Is there a gap in a weighted Fredkin chain?

Each site of an infinite chain has the states |u⟩, |d⟩, and H = Σhᵢ, where hᵢ acts on 3 consecutive sites as P₁ + P₂ + P₃, with orthogonal projectors on
P₁: |udu⟩ − 2|uud⟩
P₂: |dud⟩ − 2|udd⟩
P₃: |uuu⟩
Bound Δ, the infimum of the positive spectrum over all finite defects and domain walls between zero-energy states.

All bounds are rounded outwards (lower ones down, upper ones up). The percentage width comes from the printed bounds, as does the percentage after “at least”, which is rounded down.

The moves conserve the count N(d). Up to period 3, the repeating pattern on which no term acts is d.

Upper bounds. H maps a finite defect in such patterns only to other shapes and positions of it, and any positive level among these is at least Δ (z is the Bloch phase per step, tried at ±1). A search of hundreds of defects for low levels gave this example:
- …ddd u ddd… only hops, in steps of 1. On it 5H = 5 − 2z − 2z⁻¹. At z = 1 this is 1/5.

On 4 sites, h₁+h₂ splits the strings on which it acts into connected classes:
uuuu: 2
uuud uudu uduu: [[9,−2,0], [−2,5,−2], [0,−2,1]]/5, characteristic polynomial (x − 1)(25x² − 50x + 1), eigenvalues (5 − 2√6)/5, 1, (5 + 2√6)/5
uudd udud: [[8,−4], [−4,2]]/5, eigenvalues 0, 2
uddu duud dudu: [[4,0,−2], [0,4,−2], [−2,−2,2]]/5, eigenvalues 0, 4/5, 6/5
uddd dudd ddud: [[4,−2,0], [−2,5,−2], [0,−2,1]]/5, eigenvalues 0, 3/5, 7/5
duuu: 1

On 5 sites, h₁+h₂+h₃ has these lowest classes:
uuudd uudud uuddu uduud ududu: [[13,−4,0,0,0], [−4,6,0,−2,0], [0,0,8,0,−4], [0,−2,0,5,−2], [0,0,−4,−2,3]]/5, characteristic polynomial 625x⁵ − 4375x⁴ + 10525x³ − 10125x² + 3206x − 16, eigenvalues 0.00507, 0.619, 1.32, 2.08, …
uuddd ududd uddud duudd dudud: [[8,−4,0,0,0], [−4,6,−2,0,0], [0,−2,5,0,−2], [0,0,0,8,−4], [0,0,−2,−4,3]]/5, characteristic polynomial x(625x⁴ − 3750x³ + 7775x² − 6350x + 1616), eigenvalues 0, 0.462, 1.18, 2.07, 2.28
udduu duuud duudu duduu: [[4,0,0,−2], [0,9,−2,0], [0,−2,5,−2], [−2,0,−2,2]]/5, characteristic polynomial 125x⁴ − 500x³ + 625x² − 250x + 4, eigenvalues 0.0167, 0.818, 1.18, 1.98
udddu duddu dduud ddudu: [[4,−2,0,0], [−2,5,0,−2], [0,0,4,−2], [0,−2,−2,2]]/5, characteristic polynomial x(x − 1)(5x² − 10x + 4), eigenvalues 0, (5 − √5)/5, 1, (5 + √5)/5
udddd duddd ddudd dddud: [[4,−2,0,0], [−2,5,−2,0], [0,−2,5,−2], [0,0,−2,1]]/5, characteristic polynomial x(x − 1)(25x² − 50x + 17), eigenvalues 0, (5 − 2√2)/5, 1, (5 + 2√2)/5

Lower bounds. Let εₘ be the least nonzero level of m consecutive terms with open ends. Terms more than 2 apart commute, so their products are ≥ 0, and ‖h‖ ≤ 1. Squaring the block and adding its translates, as Knabe did, then gives Δ ≥ (mεₘ − 2²)/(m − 2), which no length below makes positive. More flexibly, a semidefinite program makes Σᵢⱼhᵢhⱼ/(m − |i − j|) − γΣhᵢ/m + Y⊗1 − 1⊗Y ≥ 0 on the block, where Y acts on the excited states of m − 1 terms, within each class of strings that they connect. Over all translates Y cancels and only distant products are missing, so H² ≥ γH and Δ ≥ γ.
m | largest matrix | εₘ ≥ | in the class of | unknowns in Y | γ | seconds
3 | 5 | 0.00507 | uuudd | 15 | fails (≈ −0.43) | 0.03
4 | 9 | 0.00405 | uudddu | 60 | fails (≈ −0.054) | 0.04
5 | 14 | 0.00385 | uuddddu | 210 | 0.0137 | 0.1
6 | 28 | 0.00380 | uudddddu | 735 | 0.0229 | 0.4
7 | 48 | 0.00379 | uuddddddu | 2541 | 0.0278 | 5
8 | 90 | 0.00379 | uudddddddu | – | not run | 0.07
9 | 165 | 0.00379 | uuddddddddu | – | not run | 0.2

What mattered at m = 6. Each version of that inequality is limited by a worst block state (uncertified), whose products at distance 0, 1, … add up to about the best γ, in units of its energy. With Y = 0 it has ≈0, ≈0, <1, 64, 17, 19% of its energy on successive terms, whereas Y forces equal shares.
version | % of its energy in the leading parts of h | products by distance | γ
Y = 0 | P₃: 49, P₁: 34, P₂: 17 | 1.000, −0.376, −1.025, 0.003, 0.0002, ≈0 | none
no products beyond distance 2 | P₃: 40, P₁: 31, P₂: 29 | 1.000, −0.349, −0.818 | none
full | P₃: 55, P₁: 23, P₂: 22 | 1.0000, −0.3405, −0.7490, 0.0797, 0.0294, 0.0033 | 0.0229

So 0.0278 ≤ Δ ≤ 1/5, a width of 86% of the upper bound. The level ε₉ ≤ 0.00380, with ≈0, ≈0, ≈0, ≈0, <1, <1, 66, 16, 18% of its energy on successive terms, lies at least 86% below Δ: the ends put it inside the bulk gap.